Choosing moments to bound the energy of a sawtooth ring of 8 triangles in the Hubbard model

The 16 sites have one orbital each, and the 24 bonds are 1–2–…–8, 1–8, 1–9, 1–10, 2–9, 2–11, 3–11, 3–12, 4–12, 4–13, 5–13, 5–14, 6–14, 6–15, 7–15, 7–16, 8–10 and 8–16. The Hamiltonian is H = −t Σ hᵢⱼ + U Σ nᵢ↑nᵢ↓, where hᵢⱼ = Σσ (c†ᵢσ cⱼσ + h.c.) hops along a bond. Here t = −1 and U = 8, so energies are in units of |t|.

E₀ is the lowest energy of this finite lattice model with 16 electrons. Which of 10 families of constraints raise a lower bound on it most?

Bounds are rounded outwards (lower ones down, upper ones up), and in the table of candidates, shares between 1.5% and 2% are rounded down. Unless stated otherwise, gaps and percentages come from the printed numbers.

The one-electron levels are −2, −1.749 (twice), −1.414 (twice), −1.271 (twice), −1.236, 0, 0.335 (twice), 1.414 (twice), 2.686 (twice) and 3.236, so 16 free electrons close a shell below a gap of 1.236, at a total of −24.21. With the interaction, the best determinant found, with Sᶻ = 1, gives E₀ ≤ −4.043, and a matrix-product state of bond dimension 200 gives E₀ ≤ −5.837. Their difference, 1.794, serves as the correlation energy.

A ground state makes the matrix ⟨A†B⟩ positive semidefinite for A, B in any list of operators, and has ⟨A†(Σnᵢ − 16)⟩ = 0, so the least ⟨H⟩ under these conditions is a lower bound. The first list has 1, cᵢσ, nᵢ, nᵢ↑nᵢ↓, cᵢ↑cᵢ↓, the spins Sᵢ and their adjoints. Averaging over spin rotations and the 16 permutations of the sites that preserve H leaves 80 unknown moments, and the bound is −23.839. No state has the optimal moments found. They make site 1 empty, single and double with probabilities p₀ = 0.000, p₁ = 1.000 and p₂ = 0.000, for which Cauchy–Schwarz limits √(⟨h₁₂⟩² + ⟨h₁₈⟩² + ⟨h₁₉⟩² + ⟨h₁,₁₀⟩²) to √(8p₁)(√p₀ + √p₂) = 0.00, yet they have √(0.721² + 0.721² + 1.129² + 1.129²) = 1.89.

At site 1 the equations of motion are
  [c₁↑, H] = c₂↑ + c₈↑ + c₉↑ + c₁₀↑ + 8n₁↓c₁↑,
  [n₁↓c₁↑, H] = 8n₁↓c₁↑ + (n₁↓c₂↑ − S⁻₁c₂↓ + c†₂↓c₁↑c₁↓) + (n₁↓c₈↑ − S⁻₁c₈↓ + c†₈↓c₁↑c₁↓) + (n₁↓c₉↑ − S⁻₁c₉↓ + c†₉↓c₁↑c₁↓) + (n₁↓c₁₀↑ − S⁻₁c₁₀↓ + c†₁₀↓c₁↑c₁↓).
They suggest some of these 10 candidates, each taken together with adjoints, spin-rotated images and i ↔ j:
- Hubbard operators: nᵢ↓cᵢ↑ on the 16 sites
- bond hops: c†ᵢσ cⱼσ′ on the 24 bonds
- spin-dressed electrons: Sᶻᵢcⱼ↑ + S⁻ᵢcⱼ↓ on the 24 bonds
- charge-dressed electrons: nᵢcⱼ↑ on the 24 bonds
- spin-3/2 operators: S⁺ᵢcⱼ↓ on the 24 bonds
- spin twists: Sᵢ×Sⱼ on the 24 bonds
- distant spin dressings: Sᶻᵢcₖ↑ + S⁻ᵢcₖ↓ on the 32 pairs i, k two bonds apart
- distant hops: c†ᵢσ cₖσ′ on the 32 pairs i, k two bonds apart
- two-site density matrices: ρ ⪰ 0 on the 24 bonds
- three-site density matrices: ρ ⪰ 0 on the 40 connected triples

Each round tries every candidate left. The table gives the share of the remaining gap that it closes, and the best is kept. A row ends when its family is kept. We stop after six rounds. Figures for sets whose bounds aren't printed use unrounded values.

candidate | round 1 | round 2 | round 3 | round 4 | round 5 | round 6
Hubbard operators | 80% | 10% | 1% | 10%
bond hops | 81% | 55%
spin-dressed electrons | 0% | 1.7% | 3%
charge-dressed electrons | 70% | 10% | 0% | 0.4% | 7%
spin-3/2 operators | 0% | <0.1% | 0.3% | 0.5% | 0% | <0.1%
spin twists | 0% | 0% | 1.7% | 0.1% | 0% | 0%
distant spin dressings | 0% | 0% | <0.1% | 1.8% | 7% | 10%
distant hops | 15% | 0.2% | 1.5% | 1% | 1% | 1%
two-site density matrices | 55% | 0% | 0% | 0% | 0% | 0%
three-site density matrices | 88%

round | added | moments | largest block | seconds for the kept set | E₀ ≥ | gap/correlation energy
1 | three-site density matrices | 286 | 10 | 0.2 | −8.067 | 124%
2 | bond hops | 410 | 22 | 0.5 | −6.851 | 57%
3 | spin-dressed electrons | 506 | 22 | 0.5 | −6.825 | 55%
4 | Hubbard operators | 553 | 22 | 0.7 | −6.724 | 49%
5 | charge-dressed electrons | 790 | 34 | 2.4 | −6.661 | 46%
6 | distant spin dressings | 1325 | 50 | 7.0 | −6.579 | 41%

The Hubbard operators work together with the spin-dressed electrons: they raise the bound by 0.014 in round 3, but by 0.101 in round 4. Once the three-site density matrices are in, the gain from bond hops falls from 14.670 to 1.216. Leaving one family out of the final set multiplies its gap by 1.15 (three-site density matrices), 1.00 (bond hops), 1.33 (spin-dressed electrons), 1.30 (Hubbard operators), 1.11 (charge-dressed electrons) and 1.11 (distant spin dressings).

Here are some uncertified moments of the optima found, beside the symmetry-averaged trial state's.

moment | round 1 | round 2 | round 6 | trial state
⟨n₁⟩ | 1.003 | 1.016 | 1.006 | 0.997
⟨n₉⟩ | 0.997 | 0.984 | 0.995 | 1.003
⟨n₁↑n₁↓⟩ | 0.061 | 0.076 | 0.067 | 0.050
⟨n₉↑n₉↓⟩ | 0.045 | 0.026 | 0.036 | 0.038
⟨h₁₂⟩ | −0.728 | −0.764 | −0.496 | −0.285
⟨h₁₉⟩ | −0.566 | −0.454 | −0.574 | −0.575
⟨S₁·S₂⟩ | −0.284 | −0.371 | −0.131 | −0.020
⟨S₁·S₉⟩ | −0.175 | −0.127 | −0.250 | −0.320

With the multipliers checked in interval arithmetic, the families kept give −6.579 ≤ E₀ ≤ −5.837. For other values of U, here is the bracket with the first list and Hubbard operators, and the share of it that one more family closes.

U | −8 | −2 | 1 | 2 | 4 | 16
E₀ ≤ | −71.206 | −33.376 | −20.358 | −16.965 | −11.467 | −2.971
E₀ ≥ | −73.502 | −34.003 | −20.580 | −17.794 | −13.929 | −5.554
bond hops | 6% | 0.3% | 1% | 10% | 17% | 21%
spin-dressed electrons | 18% | 48% | 73% | 73% | 67% | 76%
charge-dressed electrons | 58% | 55% | 45% | 36% | 25% | 16%
spin-3/2 operators | 0% | 0% | 0% | 0% | 0% | 0%
spin twists | 0% | 0% | 0% | 0% | 0% | 0%
distant spin dressings | 1% | 10% | 28% | 24% | 15% | 7%
distant hops | 0% | 0% | 0% | 0% | 0% | 0%
two-site density matrices | 0% | 0% | 0% | 0% | 0% | 3%
three-site density matrices | 36% | 38% | 34% | 42% | 44% | 53%